Euler–Rayleigh sums for a confined well in three dimensions

(a) A particle in three dimensions is kept in r < 1, with ψ = 0 at r = 1. It has H = p² − λv, with ħ = 1 and v = 1/r + 3. Enclose the coupling λ₁ above which it has a negative level with angular momentum ℓ = 1. Also bound the next such coupling λ₂ with the same symmetry.
(b) As in (a), with ℓ = 3.

Bounds are rounded outwards (lower ones down, upper ones up). Gaps and percentages come from the rounded numbers as printed.

(a) Writing ψ = rYf(r), with Y a spherical harmonic, makes f a radial function in 5 dimensions, with ∇²f = f″ + 4f′/r and weight r⁴. The wall sets f(1) = 0. The regular solution of −∇²f = λvf is Σ(−λ)ᵏfₖ, with f₀ = 1, and each rⁿ in vfₖ puts rⁿ⁺²/((n + 2)(n + 5)) into fₖ₊₁. With cₖ = fₖ(1), Σ(−λ)ᵏcₖ is entire of order ½ and equals Π(1 − λ/λⱼ). Newton's identities give sₖ = Σλⱼ⁻ᵏ, and sₖ^(−1/k) < λ₁ < sₖ₋₁/sₖ.

Order 1:
  f₁ = r/4 + 3r²/10
  c₁ = 1/4 + 3/10 = 11/20
  s₁ = c₁ = 11/20
so λ₁ ≥ 1.81.

Order 2:
  f₂ = r²/40 + 7r³/120 + 9r⁴/280
  c₂ = 1/40 + 7/120 + 9/280 = 97/840
  s₂ = c₁s₁ − 2c₂ = 121/400 − 97/420 = 601/8400
so λ₁ ≥ 3.73 and λ₁ ≤ 7.69.

Order 3:
  f₃ = r³/720 + r⁴/210 + 29r⁵/5600 + r⁶/560
  c₃ = 1/720 + 1/210 + 29/5600 + 1/560 = 661/50400
  s₃ = c₁s₂ − c₂s₁ + 3c₃ = 6611/168000 − 1067/16800 + 661/16800 = 2551/168000
so λ₁ ≥ 4.038 and λ₁ ≤ 4.712.

Order 4:
  f₄ = r⁴/20160 + r⁵/4480 + 109r⁶/302400 + 97r⁷/392000 + 3r⁸/49280
  c₄ = 1/20160 + 1/4480 + 109/302400 + 97/392000 + 3/49280 = 13703/14553000
  s₄ = c₁s₃ − c₂s₂ + c₃s₁ − 4c₄ = 28061/3360000 − 58297/7056000 + 7271/1008000 − 13703/3638250 = 8234353/2328480000
so λ₁ ≥ 4.1 and λ₁ ≤ 4.294.

So 4.100 ≤ λ₁ ≤ 4.294, a gap of 4.7% of λ₁ itself. Numerically (uncertified) λ₁ ≈ 4.1229. On the same scale the lower bounds 1.810, 3.730, 4.038 and 4.100 miss it by 56%, 9.5%, 2.1% and 0.56%, and the upper bounds 7.690, 4.712 and 4.294 by 87%, 14% and 4.1%.

Removing the first term from s₂, which works best, gives λ₂ ≥ (601/8400 − 1/4.294²)^(−1/2) ≥ 7.5, against about 11.0 (uncertified).

(b) Writing ψ = r³Yf(r), with Y a spherical harmonic, makes f a radial function in 9 dimensions, with ∇²f = f″ + 8f′/r and weight r⁸. The regular solution of −∇²f = λvf is Σ(−λ)ᵏfₖ, with f₀ = 1, and each rⁿ in vfₖ puts rⁿ⁺²/((n + 2)(n + 9)) into fₖ₊₁.

Order 1:
  f₁ = r/8 + r²/6
  c₁ = 1/8 + 1/6 = 7/24
  s₁ = c₁ = 7/24
so λ₁ ≥ 3.42.

Order 2:
  f₂ = r²/144 + 13r³/720 + r⁴/88
  c₂ = 1/144 + 13/720 + 1/88 = 2/55
  s₂ = c₁s₁ − 2c₂ = 49/576 − 4/55 = 391/31680
so λ₁ ≥ 9 and λ₁ ≤ 23.7.

Order 3:
  f₃ = r³/4320 + 7r⁴/7920 + 173r⁵/158400 + r⁶/2288
  c₃ = 1/4320 + 7/7920 + 173/158400 + 1/2288 = 16337/6177600
  s₃ = c₁s₂ − c₂s₁ + 3c₃ = 2737/760320 − 7/660 + 16337/2059200 = 45833/49420800
so λ₁ ≥ 10.25 and λ₁ ≤ 13.31.

So 10.25 ≤ λ₁ ≤ 13.31, a gap of 28% of λ₁ itself. Numerically (uncertified) λ₁ ≈ 10.762. On the same scale the lower bounds 3.42, 9.00 and 10.25 miss it by 68%, 16% and 4.8%, and the upper bounds 23.70 and 13.31 by 120% and 24%.

Removing the first term from s₃, which works best, gives λ₂ ≥ (45833/49420800 − 1/13.31³)^(−1/3) ≥ 12.5, against about 22.1 (uncertified).